Weighted clusters for the SU(3) Heisenberg model on a six-coordinated tetragonal net, J = (1, 0.3, 0.3)

SU(3) spins, each with three colours, sit on an infinite six-coordinated tetragonal net. Its 3D cell has eight sites (A1 to A8), and A5(0,0,2) is A5 shifted by (0,0,2) cells. Each cell's 24 bonds form three symmetry classes:
class 1, J₁ = 1: A1–A5(0,0,2), A1–A8, A2–A3, A2–A7, A3–A6, A4–A5, A4–A8, A6–A7(0,0,−2) (making chains)
class 2, J₂ = 0.3: A1–A4, A1–A4(0,0,2), A2–A6, A2–A6(0,0,2), A3–A7, A3–A7(0,0,−2), A5–A8, A5–A8(0,0,−2) (making chains)
class 3, J₃ = 0.3: A1–A2, A1–A2(0,0,1), A3–A5(−1,0,0), A3–A5(−1,0,1), A4–A6(1,−1,0), A4–A6(1,−1,1), A7–A8(0,1,0), A7–A8(0,1,1) (making chains)
H = Σ J Pᵢⱼ counts each bond once. Pᵢⱼ swaps two sites' colours. Bound the ground-state energy per site, e.

Bounds are rounded outwards (lower ones down, upper ones up). Unless stated otherwise, gaps and percentages come from the printed numbers.

Let p₁, p₂, p₃ be the means of ⟨P⟩ over each class. Then e = p₁ + 0.3 p₂ + 0.3 p₃. The contents of Young diagrams with at most three rows show 2p₁ + p₃ ≥ −2 on a three-arm star (A1, A2, A8, A5(0,0,2)), 2p₁ + p₂ ≥ −2 on a three-arm star (A1, A4, A8, A5(0,0,2)) and 2p₁ + 2p₃ ≥ −2 on a four-arm star (A1, A2, A8, A2(0,0,1), A5(0,0,2)). Multiplying by 0.1, 0.3 and 0.1 and summing gives e ≥ −1.0000.

Any state bounds e from above. These repeat a unit along the given cell vectors, perhaps with commuting or disjoint gates on top, so that interval arithmetic can evaluate them on the infinite lattice.
optimized unit | repeated by | e ≤
24 unentangled spins | (1,0,0) (0,1,0) (0,0,3) | 10⁻⁶
two 9-site and one 6-site cluster | (1,0,0) (0,1,0) (0,0,3) | −0.5360
two 9-site and one 6-site cluster joined by four 3-site gates | (1,0,0) (0,1,0) (0,0,3) | −0.5663

For Anderson's cluster bound, spread one cell's total couplings, 8 for p₁, 2.4 for p₂ and 2.4 for p₃, over the matching terms in a cluster, to make an operator W. Averaged over its symmetry copies, ⟨W⟩ = 8e in the ground state, so e ≥ λ/8 for its lowest eigenvalue λ. The weights can be tuned, and other terms added with weights that cancel over equivalent places, since neither changes that average. These are four of 28 clusters tried with tuned weights, each the best trade-off of bound and simplicity in its size range, except II, picked as a weaker contrast:
I, A1 with its six neighbours: A1, A8, A5(0,0,2), A4, A4(0,0,2), A2, A2(0,0,1)
II, a hexagon with two of its 22 neighbours: A1, A2, A1(0,0,−1), A4(0,0,1), A6(1,−1,1), A4, A8, A5(0,0,1)
III, A1 with its six neighbours and two further sites: A1, A8, A5(0,0,2), A4, A4(0,0,2), A2, A2(0,0,1), A5, A8(0,0,2)
IV, A1 with its six neighbours and four further sites: A1, A8, A5(0,0,2), A4, A4(0,0,2), A2, A2(0,0,1), A5, A8(0,0,2), A7(0,−1,0), A3(1,0,1)

The table has certified lower bounds on e, with the number of free weights in brackets. The gap is from a row's best bound to the best trial state's energy, relative to 1.0996, that state's depth below the infinite-temperature energy 8/15.
cluster | sites | bonds by class | equal weights | tuned weights | added pair terms | added three-site terms | gap | seconds
I | 7 | 4+3+2 | −0.8197 | −0.7579 (2) | none free | −0.7541 (4) | 17% | 0.4
II | 8 | 4+2+4 | −1.2496 | none free | −1.2493 (1) | −1.2490 (2) | 62% | 0.3
III | 9 | 6+5+2 | −0.9834 | −0.7418 (4) | −0.7416 (6) | −0.7283 (16) | 15% | 2
IV | 11 | 6+5+4 | −0.8501 | −0.7242 (5) | −0.7208 (12) | not run | 14% | 10
On IV, tuned weights close 44% of the gap from −0.8501 and added pair terms 1.2%. The 7 sites of I beat the 8 of II by 0.4949.

Number the sites of IV from 1 to 11. Each row's terms share its weight evenly.
for | terms | equal weight | mean in a ground state of that W | tuned weight
p₁ | 1–2, 1–3 | 8/3 | −0.251 | 5.51
p₁ | 2–4, 3–5 | 8/3 | −0.861 | 1.64
p₁ | 4–8, 5–9 | 8/3 | −0.951 | 0.85
p₂ | 1–4, 1–5 | 0.96 | 0.227 | 1.72
p₂ | 2–3 | 0.48 | 0.206 | 0.21
p₂ | 2–8, 3–9 | 0.96 | −0.687 | 0.47
p₃ | 1–6, 1–7 | 1.2 | −0.686 | 1.56
p₃ | 2–10, 3–11 | 1.2 | −0.111 | 0.84
Equal weights let p₁ be −0.951 on 4–8 but −0.251 on the equivalent 1–2. Tuning gives these two terms the weights 0.43 and 2.8, and both means become −0.699 in a mixture of the tuned W's lowest states. For the Young diagrams [5,4,2], [4,4,3], [5,3,3], [6,3,2], [7,2,2], W's lowest levels are −5.7932, −5.7929, −5.7858, −5.7549, −5.5516, and no other sector goes below the least of them. With these rounded weights, interval Cholesky factorization proves W ≥ −5.7932, so e ≥ −0.7242.

That optimum still tells apart operators that the lattice makes equivalent. Added terms equalize the sets (a), (b) and (c) in turn, each the best of up to four tried, using three of the seven further free weights.
set | added terms | mean just before its turn | weight
(a) | P on 4–11, 5–10 | 0.111 | 0.08
(a) | P on 6–8, 7–9 | −0.237 | −0.08
(b) | P on 2–9, 3–8 | 0.110 | 0.14
(b) | P on 4–5 | 0.047 | −0.14
(c) | P on 4–7, 5–6 | 0.369 | −0.03
(c) | P on 8–10, 9–11 | 0.540 | 0.03
The eight earlier weights are now 5.26, 2.04, 0.7, 1.36, 0.45, 0.59, 1.54, 0.86. With this rounding, W ≥ −5.7691, so e ≥ −0.7212, a gain of 0.003. With unrounded weights, the three steps bring 72%, 17% and 11% of the gain. The table's −0.7208 comes from a separate certificate, with all twelve free weights tuned to seven decimals.

The best lower bound is the table's entry for IV with added pair terms, whose certificate isn't printed. So −0.7208 ≤ e ≤ −0.5663, which is 0.5663 to 0.7208 below the unentangled state's 0.
uncertified mean | optimum of cluster IV | best trial state | difference × coefficient in e
p₁ | −0.6929 | −0.6608 | 0.0321
p₂ | −0.0633 | 0.0250 | 0.0265
p₃ | −0.0296 | 0.2899 | 0.0959
The last column adds up to 0.1545, which is cluster IV's gap.

Retuning cluster III, without added terms, at other values of J₂ gives these bounds, beside its uncertified means:
J₂ | e ≥ | p₁ | p₂ | p₃
−0.3 | −0.8277 | −0.44 | 0.82 | −0.48
−0.1 | −0.7454 | −0.67 | 0.12 | −0.22
0.1 | −0.7366 | −0.70 | 0.002 | −0.11
0.5 | −0.7583 | −0.69 | −0.12 | −0.05
0.7 | −0.7919 | −0.63 | −0.22 | −0.02
1.1 | −0.9374 | −0.37 | −0.51 | −0.001
Used as a trial state at another J₂, the original ground state has energy e + (p₂)(J₂ − 0.3), which can't be below that row's bound. Since e ≤ −0.5663, J₂ = 1.1 gives p₂ ≥ (−0.9374 + 0.5663)/0.8 ≥ −0.464 and J₂ = −0.3 gives p₂ ≤ (−0.8277 + 0.5663)/(−0.6) ≤ 0.436.